An electron in a nanocrystal of tetrahedral symmetry with 18 facets

In nm, the crystal is cut out by x ≤ 5 and 2x + y + z ≤ 12, with their images under permutations of x, y and z and changes of two signs. Bound the lowest eigenvalue λ of the continuum −∇² with hard walls, and the confinement energy 38.1λ/m meV for an effective mass of m = 0.2 electron masses.

Bounds are rounded outwards (lower ones down, upper ones up). Gaps, percentages and energies in meV come from the printed bounds.

facet | copies | corners | area | distance from (0, 0, 0) | copies×area/distance
x = 5 | 6 | (5, 3, −5), (5, 5, −5), (5, 5, −3), (5, −3, 5), (5, −5, 5), (5, −5, 3) | 36 | 5 | 216/5
2x + y + z = 12 | 12 | (5, 5, −3), (3, 3, 3), (5, −3, 5) | 8√6 | 2√6 | 48

The volume is 360 + 384 = 744, and a ball of that volume has a lower level (Faber–Krahn), so λ ≥ 0.3123. A trial state that is constant on scaled copies of the surface gives λ ≤ π²Σ(area/distance)/(3×volume) ≈ π²×91.200/(3×744.00), at most 0.4033.

The section at height z or −z has the area S = 88 − 4z²/3 for 0 ≤ z ≤ 3 and 46 + 28z − 6z² for 3 ≤ z ≤ 5. By Faber–Krahn in the plane it costs at least V = (2.4048255…)²π/S, so the lowest level of −f″ + Vf is a lower bound. With each slab's least V, integrate −f″ + Vf = 0.315f downwards from f(5) = 0:

down to z | largest S | V ≥ | −f′/f
4.75 | 43.63 | 0.416 | 4.01
4.5 | 50.50 | 0.359 | 2.01
4.25 | 56.63 | 0.320 | 1.34
4 | 62.00 | 0.293 | 0.998
3.75 | 66.63 | 0.272 | 0.790
3.5 | 70.50 | 0.257 | 0.648
3.25 | 73.63 | 0.246 | 0.542
3 | 76.00 | 0.239 | 0.461
2.75 | 77.92 | 0.233 | 0.395
2.5 | 79.67 | 0.228 | 0.339
2.25 | 81.25 | 0.223 | 0.292
2 | 82.67 | 0.219 | 0.249
1.75 | 83.92 | 0.216 | 0.211
1.5 | 85.00 | 0.213 | 0.176
1.25 | 85.92 | 0.211 | 0.144
1 | 86.67 | 0.209 | 0.113
0.75 | 87.25 | 0.208 | 0.084
0.5 | 87.67 | 0.207 | 0.056
0.25 | 87.92 | 0.206 | 0.028
0 | 88.00 | 0.206 | 0.00087

With no node and f still growing at the middle, λ ≥ 0.315. Among states even under x ↔ y and x ↔ −y, Liu's Crouzeix–Raviart bound (11330 faces) puts the first two levels above 0.318 and 0.588. Given the second, Lehmann–Goerisch turns each Ritz upper bound into a lower one, here with polynomials on 60 tetrahedra:

degree | functions | lower | upper | gap/upper | time
2 | 68 | 0.331 | 0.355 | 6.8% | 20 ms
3 | 243 | 0.3438 | 0.3453 | 0.43% | 40 ms
4 | 592 | 0.34456 | 0.34484 | 0.081% | 80 ms
6 | 2052 | 0.344719 | 0.344758 | 0.011% | 0.4 s

With 0.344719 ≤ λ ≤ 0.344758, the energy is 65.6689 to 65.6764 meV, of which Faber–Krahn proves 91% and the slices 91%. The lowest level that is odd under x ↔ y lies in [0.6830, 0.6843], by the same method, so it is 64.43 to 64.70 meV higher.